Density-matrix bounds for BeCl⁺ as its bond stretches, (6e, 7o)

The bond length is set to r = 1.5, 1.76, 2.1, 2.6, 3, 3.5 and 4.4 Å. At each point H is the Coulomb Hamiltonian of 6 electrons in the 7 natural orbitals of a ¹A₁ CASSCF/def2-SVP solution, with 7 inner orbitals (5 a₁, 1 b₁, 1 b₂) kept full. This finite model is defined by its integrals in double precision, and its lower bounds say nothing about the continuum.

Orbitals at 1.76 Å (C2v labels; main atomic weights; outer means beyond the valence shells):
1 (b₁), 2 (b₂): Cl 3pπ
3 (a₁): σ on Cl; Cl 3p 76%, Cl 3s 16%
4 (a₁): outer σ
5 (b₁), 6 (b₂): partly outer Cl dπ
7 (a₁): outer Cl dδ

E(r) is H's lowest singlet eigenvalue, in millihartree (mEh) from −473.682 hartree. The correlation energy will mean its depth below the restricted Hartree–Fock solution of H that is reached from Φ, the closed-shell determinant of these orbitals with most weight in that state. How do the lower bounds hold up along this path, and do MP2 or coupled cluster fall below them?

Energy bounds are rounded outwards (lower ones down, upper ones up), and MP2, CCSD and CCSD(T) energies towards E. The bounds' gaps, and the percentages that follow, come from the printed numbers.

⟨H⟩ is linear in the one- and two-electron density matrices (the moments), so its minimum under conditions that every state obeys is a lower bound, here certified in interval arithmetic. The minimizing moments are called the optimum. With annihilators a, occupations n = a†a and their total N, ⟨B†B⟩ ≥ 0 for any linear combination B of monomials aa (D), a†a† (Q) or a†a (G). For aaa (T1) or a†aa (T2), the three-electron terms cancel in ⟨B†B + BB†⟩ ≥ 0. The moments are spin-invariant, and obey the sum rules ⟨X(N − 6)⟩ = ⟨XS_z⟩ = 0 for X = 1 or a†a.

Full CI gives the trial state Ψ (¹A₁), which is numerically exact, so the gaps below are the lower bounds' own slack.
r | natural occupations | weight of Φ | correlation energy | E ≤
1.5 Å | 1.98 1.98 1.97 0.02 0.02 0.02 0.01 | 0.97 | 70.4 | −25.316
1.76 Å | 1.98 1.98 1.97 0.02 0.02 0.02 0.01 | 0.97 | 69.7 | −70.039
2.1 Å | 1.98 1.98 1.97 0.03 0.02 0.02 0.01 | 0.96 | 69.0 | −35.431
2.6 Å | 1.99 1.99 1.85 0.15 0.01 0.01 0.01 | 0.91 | 75.2 | 40.070
3 Å | 1.99 1.99 1.55 0.45 0.01 0.01 0.01 | 0.77 | 103 | 66.514
3.5 Å | 1.99 1.99 1.28 0.71 0.01 0.01 0.01 | 0.64 | 141 | 76.896
4.4 Å | 1.99 1.99 1.07 0.93 0.01 0.01 0.01 | 0.53 | 181 | 79.599

Lower bounds, with each gap as a share of the correlation energy:
r | DQ | DQG | DQG+T1 | DQG+T1+T2
1.5 Å | −314 (410%) | −38.07 (18%) | −28.05 (3.9%) | −25.466 (0.21%)
1.76 Å | −355 (409%) | −83.29 (19%) | −72.90 (4.1%) | −70.186 (0.21%)
2.1 Å | −310 (398%) | −49.31 (20%) | −38.89 (5.0%) | −35.587 (0.23%)
2.6 Å | −151.5 (255%) | 27.01 (17%) | 33.42 (8.8%) | 39.923 (0.20%)
3 Å | −57.6 (120%) | 56.16 (10%) | 60.11 (6.2%) | 66.373 (0.14%)
3.5 Å | −36.4 (80%) | 64.97 (8.5%) | 69.00 (5.6%) | 76.726 (0.12%)
4.4 Å | −28.5 (60%) | 68.13 (6.3%) | 71.87 (4.3%) | 79.432 (0.092%)
mean seconds | 0.06 | 0.1 | 0.2 | 1.0

Next is the DQG optimum, uncertified. An eigenvalue is the least value of a condition's mean square over B with coefficients of norm 1 (– if above −10⁻⁵). At 3 Å, 3.5 Å and 4.4 Å another singlet is so close that the optimum may resemble a mixture of states.
r | DQG gap | largest difference from Ψ's occupations | T1 eigenvalue | T2 eigenvalue | gap closed by T1
1.5 Å | 12.754 | 0.0062 | −0.0069 | −0.010 | 79%
1.76 Å | 13.251 | 0.0066 | −0.0058 | −0.0094 | 78%
2.1 Å | 13.879 | 0.0062 | −0.0049 | −0.0089 | 75%
2.6 Å | 13.06 | 0.015 | −0.0069 | −0.0077 | 49%
3 Å | 10.354 | 0.083 | −0.0055 | −0.0067 | 38%
3.5 Å | 11.926 | 0.27 | −0.0056 | −0.0069 | 34%
4.4 Å | 11.469 | 0.24 | −0.0056 | −0.0060 | 33%

At 1.76 Å, Ψ has the leading weights |2220000⟩ 0.966, |1211100⟩ 0.0047, |2111010⟩ 0.0047 (digits are occupations of that point's natural orbitals, in order). The DQG optimum violates T1, for example on orbitals 1, 2 [Cl 3pπ] and 7 [outer Cl dδ]. For B = a₇↑a₂↑a₁↑ (braces are anticommutators), {B†, B} = n₁↑n₂↑n₇↑ + (1−n₁↑)(1−n₂↑)(1−n₇↑) = 1 − n₁↑ − n₂↑ − n₇↑ + n₁↑n₂↑ + n₁↑n₇↑ + n₂↑n₇↑ has the mean 0.001 in Ψ, but −0.003 in that optimum. Alone, this inequality gives E ≥ −82.56, closing 5.5% of the gap.

That optimum also violates T2, for example on orbitals 1 [Cl 3pπ], 3 [σ on Cl], 5 [partly outer Cl dπ] and 7 [outer Cl dδ]. Take B₁ = a†₇↓a₃↑a₁↑ and B₂ = a†₁↓a₅↑a₁↑.
rounded mean of | Ψ | DQG
{B₁†, B₁} = n₁↑n₃↑(1−n₇↓) + (1−n₁↑)(1−n₃↑)n₇↓ = n₇↓ + n₁↑n₃↑ − n₁↑n₇↓ − n₃↑n₇↓ | 0.9753 | 0.9781
{B₂†, B₂} = n₁↑(1−n₁↓)n₅↑ + (1−n₁↑)n₁↓(1−n₅↑) | 0.0014 | 0.0002
{B₁†, B₂} = [n₁↑ + (1−n₁↑)]a†₁↓a†₃↑a₇↓a₅↑ = a†₁↓a†₃↑a₇↓a₅↑ | 0.0253 | 0.0394
In the last column the cross term's size exceeds the Cauchy–Schwarz limit √(0.9781×0.0002) = 0.0140. For B = B₁ − 16B₂, ⟨B†B + BB†⟩ = 0.9781 + 256×0.0002 − 32×0.0394 = −0.2315, against 0.5241 in Ψ. Alone, this 2×2 block gives E ≥ −83.19, closing 0.8% of the gap.

At 2.1 Å, where the DQG gap is largest in mEh, Ψ has the leading weights |2220000⟩ 0.965, |2202000⟩ 0.0067, |1211100⟩ 0.0055. The DQG optimum violates T1, for example on orbitals 1, 2 [Cl 3pπ] and 7 [outer Cl dδ]. For B = a₇↑a₂↑a₁↑, {B†, B} = n₁↑n₂↑n₇↑ + (1−n₁↑)(1−n₂↑)(1−n₇↑) = 1 − n₁↑ − n₂↑ − n₇↑ + n₁↑n₂↑ + n₁↑n₇↑ + n₂↑n₇↑ has the mean 0.001 in Ψ, but −0.002 in that optimum. Alone, this inequality gives E ≥ −48.27, closing 7.5% of the gap.

That optimum also violates T2, for example on orbitals 1, 2 [Cl 3pπ], 5, 6 [partly outer π] and 7 [outer Cl dδ]. Take B₁ = a†₅↑a₇↑a₂↑ and B₂ = a†₆↑a₇↑a₁↑.
rounded mean of | Ψ | DQG
{B₁†, B₁} = n₂↑(1−n₅↑)n₇↑ + (1−n₂↑)n₅↑(1−n₇↑) = n₅↑ − n₂↑n₅↑ + n₂↑n₇↑ − n₅↑n₇↑ | 0.0030 | 0.0002
{B₂†, B₂} = n₁↑(1−n₆↑)n₇↑ + (1−n₁↑)n₆↑(1−n₇↑) | 0.0030 | 0.0002
{B₁†, B₂} = −[n₇↑ + (1−n₇↑)]a†₂↑a†₆↑a₅↑a₁↑ = −a†₂↑a†₆↑a₅↑a₁↑ | 0.0001 | 0.0016
In the last column the cross term's size exceeds the Cauchy–Schwarz limit √(0.0002×0.0002) = 0.0002. For B = B₁ − B₂, ⟨B†B + BB†⟩ = 0.0002 + 0.0002 − 2×0.0016 = −0.0028, against 0.0058 in Ψ. Alone, this 2×2 block gives E ≥ −49.11, closing 1.4% of the gap.

At 4.4 Å, Ψ has the leading weights |2220000⟩ 0.529, |2202000⟩ 0.459, |2020200⟩ 0.0015. The DQG optimum violates T1, for example on orbitals 1 [Cl 3pπ], 3 [σ] and 7 [outer Cl dπ]. For B = a₇↑a₃↑a₁↑, {B†, B} = n₁↑n₃↑n₇↑ + (1−n₁↑)(1−n₃↑)(1−n₇↑) = 1 − n₁↑ − n₃↑ − n₇↑ + n₁↑n₃↑ + n₁↑n₇↑ + n₃↑n₇↑ has the rounded mean 0.000 in Ψ, but −0.003 in that optimum. Alone, this inequality gains next to nothing.

MP2, CCSD (iterated from the CISD amplitudes) and CCSD(T) are floating-point values for the same H, on the restricted Hartree–Fock solution that Φ relaxes to. A value below a lower bound is marked with the first rung that shows it. Unmarked values lie above E.
r | HOMO–LUMO gap (hartree) | MP2 | CCSD | CCSD(T)
1.5 Å | 1.06 | −15.5 | −25.05 | −25.162
1.76 Å | 1.05 | −61.1 | −69.80 | −69.876
2.1 Å | 0.82 | −27.2 | −35.18 | −35.246
2.6 Å | 0.40 | 57.5 | 40.72 | 40.37
3 Å | 0.27 | 108.3 | 68.45 | 66.555
3.5 Å | 0.20 | 136.1 | 79.7 | 76.10 < DQG+T1+T2
4.4 Å | 0.14 | 136.1 | 83.1 | 77.2 < DQG+T1+T2
CCSD(T) is below this H's exact energy at 3.5 Å and 4.4 Å, at 4.4 Å by at least 79.432 − 77.2 = 2.232 mEh (1.2% of the correlation energy).

One point's lower bound and another's upper bound enclose E(4.4 Å) − E(1.76 Å), which the trial energies put at 149.638.
conditions | at least | at most | width over that
DQG | 68.13 − (−70.039) = 138.169 | 79.599 − (−83.29) = 162.889 | 17%
DQG+T1 | 71.87 − (−70.039) = 141.909 | 79.599 − (−72.90) = 152.499 | 7.1%
DQG+T1+T2 | 79.432 − (−70.039) = 149.471 | 79.599 − (−70.186) = 149.785 | 0.21%
DQG proves that 1.76 Å is the lowest of these points in this orbital space, whereas DQ cannot rule out 1.5 Å, 2.1 Å or 2.6 Å.